A static Holstein distortion of the Hubbard model on the two-leg ladder at n = 1

Spin-½ electrons move on an infinite one-dimensional lattice with sites A, B, C and D in each cell. Each cell's bonds, with the far end's cell offset in brackets, are of two types:
  α (legs): A–C, B–D, C–A(1), D–B(1), with t = 1
  β (rungs): A–B, C–D, with t = 0.5
Each site has three bonds.

  H = −Σ_bonds t T_ij + Σ_sites (U/2) q_i²,

with T_ij = Σ_σ (c†_iσ c_jσ + h.c.) and q_i = n_i − 1. Here U = 4. There is n = 1 electron per site, and e is the ground-state energy per site. A static distortion adds u n_i to H on A and B, and subtracts it on C and D, at an elastic cost Ku² per site, with |u| ≤ 4. For which K does the minimum of Φ = e(u) + Ku² provably lie at u ≠ 0, and where?

Bounds on e, Φ and |u| are rounded outwards (lower ones down, upper ones up), and the limits on K down. Gaps come from the printed numbers.

Lower bounds come from Anderson's argument. In a symmetry-averaged state equivalent terms have equal means, so one cell of H − μ Σ q_i has the same mean as any cluster operator h with the same total coefficient for each type of term. That mean is at least the lowest level of h over all particle numbers. All sites are equivalent. At u ≠ 0 only the symmetries that keep the distortion count, so some types split. The coefficients are optimized on the sites A0 B0 C0 D0, and then on A0 B0 C0 D0 A1 B1 C1 D1, there with T_ij and S_i·S_j allowed on further pairs (S_i the spin at i), in 6 s a point. Sites are named by position, so B1 is site B of cell 1. Upper bounds are from matrix-product states of bond dimension up to 56. The gap between the two is given relative to the energy 0.597 that the undistorted trial state gains over uncorrelated sites, filled at random so as to minimize just the on-site terms. At u = 0 these have energy 0.

At u = 0, with sites numbered from 1 as listed, the coefficients on four sites round to
  h = −4(T_13 + T_24)/2 − (T_12 + T_34)/2 + 8(q_1² + q_2² + q_3² + q_4²)/4.
With 0, 1, 2, … electrons the lowest levels are about 8.00, 3.50, −0.48, −2.95, −4.956, −2.95, −0.48, 3.50, 8.00. The proved minimum gives e ≥ −4.9562/4 ≥ −1.240.

At u = 2, the coefficients on four sites, at μ = 0, round to
  h = −4(T_13 + T_24)/2 − 0.5 T_12 − 0.5 T_34 + 4(q_1² + q_2²)/2 + 4(q_3² + q_4²)/2 + 4(q_1 + q_2)/2 − 4(q_3 + q_4)/2.
The levels are about 8.00, 2.67, −1.99, −4.52, −6.420, −4.52, −1.99, 2.67, 8.00. The proved minimum gives e ≥ −6.4201/4 ≥ −1.606.

The table's other lower bounds, including all those on 8 sites, come from separate certificates that are not shown. Unless stated otherwise, what follows uses the better lower bound in each row.
u | lower bound, 4 sites | lower bound, 8 sites | upper bound | gap
0 | −1.240 | −0.693 | −0.597 | 16%
0.25 | −1.245 | −0.699 | – | –
0.5 | −1.261 | −0.714 | −0.614 | 17%
1 | −1.326 | −0.779 | −0.669 | 18%
1.5 | −1.440 | −0.899 | −0.785 | 19%
2 | −1.606 | −1.083 | −0.993 | 15%
2.5 | −1.826 | −1.337 | −1.276 | 10%
3 | −2.101 | −1.655 | −1.617 | 6.4%
4 | −2.783 | −2.431 | – | –

The lattice distorts if some trial state has Φ below the lower bound at u = 0:
  u = 0.5: −0.614 is too high
  u = 1: −0.669 is too high
  u = 1.5: (−0.693 + 0.785)/1.5² proves it for K < 0.040
  u = 2: (−0.693 + 0.993)/2² proves it for K < 0.075
  u = 2.5: (−0.693 + 1.276)/2.5² proves it for K < 0.093
  u = 3: (−0.693 + 1.617)/3² proves it for K < 0.102
So u ≠ 0 for every K < 0.102. The bound from four sites would reach K < 0.041. If the trial energy at u = 0 were exact, the limit would be 0.113.

A symmetry reverses u, and e is concave in u since H is linear in it. So between grid points e lies above the chords of the lower bounds. At K = 0.082 the best trial state has Φ ≤ −1.617 + 0.082 × 3² ≤ −0.879.
range of u | slope of the chord | Φ is at least | verdict
0 to 0.25 | −0.024 | −0.695 | excluded
0.25 to 0.5 | −0.06 | −0.695 | excluded
0.5 to 1 | −0.13 | −0.701 | excluded
1 to 1.5 | −0.24 | −0.715 | excluded
1.5 to 2 | −0.368 | −0.755 | excluded
2 to 2.5 | −0.508 | −0.825 | excluded
2.5 to 3 | −0.636 | −0.917 | possible
3 to 4 | −0.776 | −1.119 | possible
Solving for the crossings, and rounding outwards, leaves 2.76 ≤ |u| ≤ 4.

At K = 0.056, u = 3 gives Φ ≤ −1.113, which leaves 2.87 ≤ |u| ≤ 4. At K = 0.2, u = 0 gives Φ ≤ −0.597, which leaves |u| ≤ 0.93. At K = 0.5, u = 0 gives Φ ≤ −0.597, which leaves |u| ≤ 0.49.